The 0–0 Franck–Condon factor for ⁹Be³⁵Cl → ⁹Be³⁵Cl⁺

In the photoionization of ⁹Be³⁵Cl, each electronic state has a vibrational Hamiltonian H = −B d²/dρ² + V on ρ = r/rₑ > 0, where r is the bond length and z = 1 − 1/ρ. In cm⁻¹, for the reduced mass 7.1655 u, without rotation or electron spin:

⁹Be³⁵Cl (²Σ⁺): rₑ = 1.824 Å, B = 0.7071, V = 238700z² − 176000z³ − 143000z⁴ − 60000z⁵ + 2200000z⁶, fitted to CCSD(T)/def2-TZVPP energies from 1.56 to 2.27 Å.
⁹Be³⁵Cl⁺ (¹Σ⁺): rₑ = 1.738 Å, B = 0.7788, V = 315300z² − 209000z³ − 387000z⁴ − 266000z⁵ + 5800000z⁶, fitted to CCSD(T)/def2-TZVPP energies from 1.49 to 2.12 Å.

Outside those ranges each V is only made to keep a single well. These rounded numbers define the problem. Use energy bounds to enclose q, the squared overlap in r of the two exact ground states. All claims are about this model, not about experiment.

Bounds, including any figure marked "at least", are rounded outwards (lower ones down, upper ones up), with Eckart's ε − L and α rounded up, and β − L down. Percentages, ratios and ⟨V⟩ (as ε less the kinetic energy) come from the printed numbers, but ε − L for several functions does not.

If a trial state has energy ε, and L ≤ E₀ and ε < β ≤ E₁, then Eckart's inequality limits its angle α from the ground state: sin²α ≤ (ε − L)/(β − L), in radians. A better L is Temple's, ε − σ²/(β − ε), where σ² is the energy variance. Kratzer's potential D(z − η)² supplies a first L, and β, through its levels D(1 − η)²(1 − g/n²), with g = D/B and n = v + ½ + √(g + ¼).

For ⁹Be³⁵Cl, V ≥ 189100(z − 0.00023)² − 0.05 (g = 267430) gives L = 365.0, and V ≥ 189000(z − 0.0006)² − 1 gives β = 1089.8. The state ρ^580.55 exp(−579ρ) has kinetic energy 0.7071·579²/1160.1 = 204.335 and ⟨V⟩ ≈ 205.372, so ε ≤ 409.707. Then sin²α ≤ 44.8/724.8, and α ≤ 0.252. Its energy variance is 119.2, so Temple's bound is L = 409.531, which gives sin²α ≤ 0.176/680.2 and α ≤ 0.0161. On a grid, uncertified, α = 0.0045.

For ⁹Be³⁵Cl⁺, V ≥ 256700(z − 0.0003)² − 0.13 (g = 329610) gives L = 446.3, and V ≥ 257000(z − 0.0007)² − 1 gives β = 1334.2. The state ρ^634.5 exp(−633ρ) has kinetic energy 0.7788·633²/1268 = 246.101 and ⟨V⟩ ≈ 247.919, so ε ≤ 494.020. Then sin²α ≤ 47.8/887.9, and α ≤ 0.235. Its energy variance is 130.5, so Temple's bound is L = 493.863, which gives sin²α ≤ 0.157/840.3 and α ≤ 0.0137. On a grid, uncertified, α = 0.0039.

In r the trial states decay as exp(−317.43421r) and exp(−364.21174r), and peak at 1.8289 and 1.7421 Å. With I(n, k) = Γ(n)/kⁿ their overlap is

I(1216.05, 681.64595)/√(I(1162.1, 634.86842)·I(1270, 728.42348)) ≈ 0.69792 ≈ cos 0.79831.

Angles between states obey the triangle inequality, so with Temple's bounds the exact states are 0.79831 ± 0.0298 apart, and 0.457 ≤ q ≤ 0.517. The table's later rows mix in neighbouring powers of ρ, equally on both sides, and θ is the angle between the two trial states.

functions | L from | ε − L of ⁹Be³⁵Cl | α of ⁹Be³⁵Cl | ε − L of ⁹Be³⁵Cl⁺ | α of ⁹Be³⁵Cl⁺ | θ | q | width/0.4874379 | time
1 | Kratzer | 44.8 | 0.252 | 47.8 | 0.235 | 0.7983 | [0.07, 0.91] | 172% | –
1 | Temple | 0.176 | 0.0161 | 0.157 | 0.0137 | 0.79831 | [0.457, 0.517] | 12% | 6 ms
3 | Temple | 0.175 | 0.0161 | 0.154 | 0.0136 | 0.79865 | [0.457, 0.517] | 12% | 10 ms
5 | Temple | 4.57×10⁻⁵ | 0.000260 | 2.12×10⁻⁵ | 0.000159 | 0.7979690 | [0.48701, 0.48785] | 0.17% | 10 ms
7 | Temple | 1.82×10⁻⁶ | 5.18×10⁻⁵ | 3.09×10⁻⁶ | 6.07×10⁻⁵ | 0.7979665 | [0.48732, 0.48755] | 0.047% | 20 ms
9 | Temple | 7.40×10⁻⁹ | 3.30×10⁻⁶ | 1.48×10⁻⁹ | 1.33×10⁻⁶ | 0.797966306 | [0.4874285, 0.4874379] | 0.0019% | 30 ms

Three functions gain almost nothing over one. From 1 to 9 functions the sum of Temple's two gaps shrinks 3.8×10⁷-fold, but that of the angles, which go as their square roots, only 6400-fold. In the last row ⁹Be³⁵Cl contributes 71% of the total. Harmonic states exp(−a(r − rₑ)²/2), with a₁ = 174.637 and a₂ = 210.644 Å⁻² and centres 0.086 Å apart, would give q = [2√(a₁a₂)/(a₁ + a₂)]·exp(−0.086²a₁a₂/(a₁ + a₂)) ≈ 0.49137, too high by at least 0.0039. In the Franck–Condon approximation, at least 51.2% of the transitions leave ⁹Be³⁵Cl⁺ vibrationally excited. The nine functions put the zero-point energies in [409.65827, 409.65828] and [493.97493, 493.97494], so it changes by an amount in [84.31665, 84.31667] cm⁻¹.

Gaps and ratios use the printed bounds unless stated. Intermediate decimals and uncertified values are each rounded from full precision.